Rydberg blockade on a king's graph with vacancies (37 atoms), at detuning Δ = −1

37 atoms sit on a square grid of spacing 1 (dots are empty):
  1  2  3  .  4  5  .
  6  7  8  9  . 10 11
 12 13  .  . 14 15 16
 17 18  . 19 20 21  .
 22 23  .  . 24 25 26
 27 28 29 30 31  .  .
 32 33 34  . 35 36 37
A radius of 1.6 blockades 86 pairs. No such pair may be doubly excited. In units of half the Rabi frequency, H = −Σ σˣᵢ − Δk on the allowed configurations, where k counts excited atoms and Δ = −1. Bound the lowest energy E₀.

Bounds, including those on Hψ/ψ, ⟨k⟩ and the cliques' levels, are rounded outwards (lower ones down, upper ones up). Widths come from the printed bounds.

Keeping the blockade only inside the cliques {1,2,6,7}, {3,8,9}, {4,5}, {10,11,15,16}, {12,13,17,18}, {14,19}, {20,21,24,25}, {22,23,27,28}, {26}, {29,33,34}, {30,31,35}, {32}, {36,37} enlarges the space, which can only lower the energy. Each clique is then a superatom whose drive grows as √size, with lowest level −(−1 + √(1 + 4×4))/2 > −1.562, −(−1 + √(1 + 4×3))/2 > −1.303, −(−1 + √(1 + 4×2))/2 = −1 and −(−1 + √(1 + 4×1))/2 > −0.619, so E₀ ≥ −5×1.562 − 3×1.303 − 3×1 − 2×0.619 = −15.957. Keeping it inside the larger parts {1…18} and {19…37}, with 1068 and 2078 states, certified diagonalization gives E₀ ≥ −6.680 − 7.264 = −13.944.

Off-diagonal elements are ≤ 0, so E₀ ≥ min Hψ/ψ for any ψ > 0 (Barta). The N(k) configurations with k excitations leave at most F(k) atoms free to be excited. Take ψ = 0.44ᵏ. Then Hψ/ψ (last column) is lowest for an excited set that leaves the most free:
k | N | F | −k/0.44 + k − 0.44F ≥
0 | 1 | 37 | −16.28
1 | 37 | 35 | −16.68
2 | 580 | 32 | −16.63
3 | 5051 | 29 | −16.58
4 | 26,989 | 26 | −16.54
5 | 92,461 | 23 | −16.49
6 | 206,639 | 20 | −16.44
7 | 301,256 | 18 | −16.83
8 | 282,204 | 14 | −16.35
9 | 164,403 | 12 | −16.74
10 | 56,290 | 8 | −16.25
11 | 10,359 | 6 | −16.64
12 | 891 | 2 | −16.16
13 | 27 | 0 | −16.55
So this ψ gives E₀ ≥ −16.83. From above, ψ = 0.4ᵏ weights the rows by N×0.16ᵏ, mostly k = 0 (1.3%), k = 1 (8.0%), k = 2 (20.0%), k = 3 (27.9%), k = 4 (23.8%), k = 5 (13.1%), k = 6 (4.7%) and k = 7 (1.1%). The unrounded weights give ⟨k⟩ ≥ 3.292, so E₀ ≤ −(−1 + 2/0.4)⟨k⟩ ≤ −13.16.

Now let ψ be any function of k. Barta gives E₀ ≥ −16.55 if every ratio r(k) = ψ(k+1)/ψ(k) has F(k)r(k) ≤ 16.55 + k − k/r(k−1). Rounding each down:
  r(0) = 16.55/37 → 0.4472
  r(1) = (16.55 + 1 − 1/0.4472)/35 → 0.4375
  r(2) = (16.55 + 2 − 2/0.4375)/32 → 0.4368
  r(3) = (16.55 + 3 − 3/0.4368)/29 → 0.4373
  r(4) = (16.55 + 4 − 4/0.4373)/26 → 0.4385
  r(5) = (16.55 + 5 − 5/0.4385)/23 → 0.4411
  r(6) = (16.55 + 6 − 6/0.4411)/20 → 0.4473
  r(7) = (16.55 + 7 − 7/0.4473)/18 → 0.4389
  r(8) = (16.55 + 8 − 8/0.4389)/14 → 0.4516
  r(9) = (16.55 + 9 − 9/0.4516)/12 → 0.4684
  r(10) = (16.55 + 10 − 10/0.4684)/8 → 0.65
  r(11) = (16.55 + 11 − 11/0.65)/6 → 1.7711
  r(12) = (16.55 + 12 − 12/1.7711)/2 → 10.8872
and finally 16.55 + 13 − 13/10.8872 ≈ 28 ≥ 0. This is a tridiagonal eigenproblem with squared off-diagonals (k+1)F(k) = 37, 70, 96, 116, 130, 138, 140, 144, 126, 120, 88, 72, 26. Rayleigh's upper bound replaces F(k) by its mean (k+1)N(k+1)/N(k), giving 37, 62.7, 78.4, 85.5, 85.6, 80.5, 71.4, 60.0, 47.2, 34.2, 22.3, 12.4, 5.12.

Barta's and Rayleigh's bounds, each optimized separately, with parameters counted after symmetry and widths relative to the 13.2 that driving provably gains:
  ψ(k), from the two tridiagonal eigenvalues (13 parameters): [−16.55, −13.20], 25%
The larger parts do better from below, and narrow that to [−13.944, −13.20], 5.6%.

Elsewhere ψ(k) gives [−8.14, −7.29] at Δ = −4, [−22.12, −16.87] at Δ = 0, [−38.49, −29.91] at Δ = 2 and [−261.34, −260.25] at Δ = 20. For large Δ the ends approach −13Δ − 26/Δ and −13Δ − 5.12/Δ.